Heat-bath dynamics of a binary source with two bits of memory

A doubly infinite stationary sequence of bits continues with a 1 after 00, 01, 10 and 11 with probabilities 1/2, 1/2, 3/4 and 1/2. At rate 1 each site is redrawn given all the others. Bound the generator's gap Δ in equilibrium.

All bounds are rounded outwards (lower ones down, upper ones up). The percentage width comes from the printed bounds, as does the percentage after “at least”, which is rounded down.

Minus the generator is H = Σhᵢ, with projectors hᵢ = 1 − (conditional average over site i). In each context, with a dot for that site, the odds of 0:1 are
2:1 in 00·00
2:3 in 00·01 10·00
1:1 in 00·10 00·11 01·00 11·00
1:3 in 01·01 10·10 10·11 11·01
3:2 in 01·10 01·11 11·10 11·11
2:9 in 10·01

Path coupling gives Δ ≥ κ if a one-site difference between two copies always heals faster, by κ, than it spreads. It spreads to a neighbour at the difference of that neighbour's two flip rates. The worst contexts, one for each net rate:
context | healing rate | spreading rates at offsets −2,−1,1,2 | net
0100·0001 | 1 | 1/4, 3/20, 1/6, 12/55 | 71/330
0000·0100 | 1 | 4/15, 1/6, 1/10, 4/15 | 1/5
0000·0001 | 1 | 4/15, 1/6, 1/6, 12/55 | 2/11
0000·0010 | 1 | 4/15, 1/6, 3/20, 1/4 | 1/6
0000·0000 | 1 | 4/15, 1/6, 1/6, 4/15 | 2/15
So Δ ≥ 2/15. Taking each rate at its worst over all contexts, as Dobrushin does, leaves 1 − 4/15 − 7/20 − 7/20 − 4/15, which fails.

H² is H plus anticommutators, and only nearby ones can be negative. They obey {hᵢ,hⱼ} ≥ −c(hᵢ + hⱼ), with c the largest canonical correlation below 1 between the two sites, given the rest. The leading cases at each distance, one for each nonzero value:
context | joint weights | c²
00··00 | [[2,1], [1,1]] | 1²/(3·2·3·2) = 1/36
00··01 | [[2,3], [1,3]] | 3²/(5·4·3·6) = 1/40
00··10 | [[2,2], [3,2]] | 2²/(4·5·5·4) = 1/100
01··01 | [[2,9], [2,6]] | 6²/(11·8·4·15) = 3/440
01··10 | [[1,3], [3,2]] | 7²/(4·5·4·5) = 49/400
10··01 | [[2,3], [3,9]] | 9²/(5·12·5·12) = 9/400
00·0·00 | [[4,2], [2,3]] | 8²/(6·5·6·5) = 16/225
00·0·01 | [[4,6], [2,9]] | 24²/(10·11·6·15) = 16/275
00·0·10 | [[2,2], [1,3]] | 4²/(4·4·3·5) = 1/15
01·0·01 | [[2,3], [2,9]] | 12²/(5·11·4·12) = 3/55
01·0·10 | [[1,1], [1,3]] | 2²/(2·4·2·4) = 1/16
10·0·01 | [[4,6], [6,27]] | 72²/(10·33·10·33) = 0.0476
So c ≤ 0.35 and 4/15 at distances 1 and 2: H² ≥ (1 − 2Σc)H has coefficient −7/30 and fails.

The transfer matrix on 00, 01, 10, 11 is [[2,2,0,0], [0,0,2,2], [1,3,0,0], [0,0,2,2]]/4. From x(x − 1)(8x² − 1) = 0 its top eigenvalue is 1, with left vector (1, 2, 2, 2) and right (1, 1, 1, 1). So P(000) = 1/14, P(001) = 1/14, P(010) = 1/7, P(011) = 1/7, P(100) = 1/14, P(101) = 3/14, P(110) = 1/7, P(111) = 1/7.

Upper bounds. A test function Σₓe^(ikx)uₓ gives Δ ≤ f/S, its Dirichlet form over its variance, per site. Below, [w] is 1 where the string w occurs and 0 elsewhere. For u = [0] at k = π, f sums probability × rate × |change|² over one direction of each move that contributes: 00(1→0)00 1/112 × 2/3 × 1; 00(1→0)01 3/112 × 2/5 × 1; 00(1→0)1 1/28 × 1/2 × 1; 10(1→0)00 3/112 × 2/5 × 1; 10(1→0)01 9/112 × 2/11 × 1; 10(1→0)1 3/28 × 1/4 × 1; 1(1→0)00 1/28 × 1/2 × 1; 1(1→0)01 3/28 × 1/4 × 1; 1(1→0)1 1/7 × 3/5 × 1. S is the Fourier sum of the covariances at all distances. The best few distinct bounds from each length of string, with k the best multiple of π/2 or π/3 for each u:
u | mean | covariance at distance 0, 1, … | k | S | f | Δ ≤
[0] | 3/7 | 12/49, −2/49, 3/98 | π | 20/49 | 401/1848 | 0.532
[00] | 1/7 | 6/49, 5/98, 3/196 | 0 | 94/343 | 2377/9240 | 0.939
[01] | 2/7 | 10/49, −4/49, 5/196 | π | 22/49 | 283/924 | 0.683
[010] | 1/7 | 6/49, −1/49, 13/392 | π | 13/49 | 0.2152 | 0.812
[101] | 3/14 | 33/196, −9/196, 27/784 | π | 69/196 | 135/616 | 315/506
[0101] | 3/28 | 75/784, −9/784, 45/1568, −9/784 | π | 165/784 | 0.1999 | 0.950
Optimizing u on 3, 4, 5, 7, 9 sites (4, 8, 16, 64, 256 parameters, 0.6 s) gives Δ ≤ 0.52456, 0.52449, 0.52442, 0.52442, 0.52442 at k = π.

Lower bounds. Let εₘ be the least nonzero level of m consecutive terms with the worst fixed boundary. Terms more than 2 apart commute, so their products are ≥ 0, and ‖h‖ ≤ 1. Squaring the block and adding its translates, as Knabe did, then gives Δ ≥ (mεₘ − 2²)/(m − 2). Gosset and Mozgunov's weights j(m + 1 − j) on the terms give (225/196)(ε₈ − 8/15) at m = 8. A semidefinite program also finds a γ for which H² − γH splits into positive m-term pieces and positive distant products, so Δ ≥ γ.
m | largest matrix | εₘ ≥ | that boundary | Knabe | Gosset–Mozgunov | unknowns in the program | γ | seconds
3 | 8 | 0.6131 | 01…10 | none | none | 96 | 0.5221 | 0.09
4 | 16 | 0.5820 | 01…10 | none | none | 448 | 0.5228 | 0.2
5 | 32 | 0.5682 | 01…10 | none | none | 1920 | 0.52420 | 2
6 | 64 | 0.5581 | 01…10 | none | none | – | not run | 0.04
7 | 128 | 0.5516 | 01…10 | none | none | – | not run | 0.2
8 | 256 | 0.5469 | 01…10 | 0.0625 | 0.0155 | – | not run | 0.7

So 0.52420 ≤ Δ ≤ 0.52442, a width of 0.042% of the upper bound. The level ε₈ exceeds Δ by at least 4.2%.